Proving the ground-state spin of a square pyramid as a hopping varies

The five sites have one orbital each, and the eight bonds are 1–2–3–4–5, 1–4, 1–5, 2–5 and 3–5. The Hamiltonian is H = −t Σ hᵢⱼ + U Σ nᵢ↑nᵢ↓, where hᵢⱼ = Σσ (c†ᵢσ cⱼσ + h.c.) hops along a bond. Here t = 1 and U = 12, so energies are in units of t.

Let H(λ) be this Hamiltonian with the hopping on 1–5, 2–5, 3–5 and 4–5 multiplied by λ. E(S) is the finite model's lowest energy with five electrons and total spin S. Which spin is lowest at each point of 1.2 ≤ λ ≤ 2.4?

Lower bounds are rounded down (after a tiny safety margin that can shift even round values), intervals where the spin is proved are rounded inwards, and those that contain a crossing outwards. Percentages come from the printed intervals.

Values on a grid prove nothing in between, but each E is a minimum of functions linear in λ, and so is concave. It therefore lies above the chord through any two lower bounds, between their points, and below the straight line ⟨H(λ)⟩ of any one trial state, whose slope is that state's hopping energy on the scaled bonds per unit λ. The lower bounds below come from verified Cholesky factorizations (the numbers of multiplets are 75 for S = 1/2 and 24 for S = 3/2; 0.04 s in all), and the lines from the lowest state at each point, rounded upwards.

λ | E(1/2) ≥ | line above E(1/2) | E(3/2) ≥ | line above E(3/2) | other spins ≥
1.2 | −1.5000 | 0.1384 − 1.3652λ | −1.1785 | 1.0721 − 1.8754λ | −0.0001
1.76 | −2.4218 | 0.9458 − 1.9133λ | −2.4117 | 1.9814 − 2.496λ | −0.0001
1.8 | −2.4991 | 1.0096 − 1.9491λ | −2.5123 | 2.0472 − 2.5329λ | −0.0001
2.4 | −3.8208 | 2.4623 − 2.6179λ | −4.1762 | 2.9829 − 2.9829λ | −0.0001

The lines above E(3/2) from λ = 1.8 and 2.4 meet at λ ≈ 2.07933, at a height of −3.2195. The nearest rival chord, under E(1/2), is at −3.1144 there and clears both ends too, so S = 3/2 on that whole interval. Between λ = 1.76 and 1.8, the chord under E(3/2) minus the line 0.9458 − 1.9133λ above E(1/2) goes from 0.009908 to −0.01416, which gives S = 1/2 from 1.76 up to 1.7764. Between λ = 1.8 and 1.76, the chord under E(1/2) minus the line 2.0472 − 2.5329λ above E(3/2) goes from 0.01292 to −0.011096, which gives S = 3/2 from 1.8 down to 1.779. The points were chosen one at a time, each near the middle of a long stretch that was still open. Using every interval's chords and the lines from its two ends, they decide this much:

point added | proved | share of the range left open
1.2 and 2.4 | S = 1/2 on (1.2, 1.48); S = 3/2 on (2.07, 2.4) | 49%
1.8 | S = 1/2 on (1.2, 1.75); S = 3/2 on (1.79, 2.4) | 3.3%
1.76 | S = 1/2 on (1.2, 1.7764); S = 3/2 on (1.7782, 2.4) | 0.15%

The doublet and the quartet cross somewhere in 1.7764 ≤ λ ≤ 1.7782. At λ = 1.76 their lines' slopes are −1.9133 and −2.496, so raising λ favours the quartet.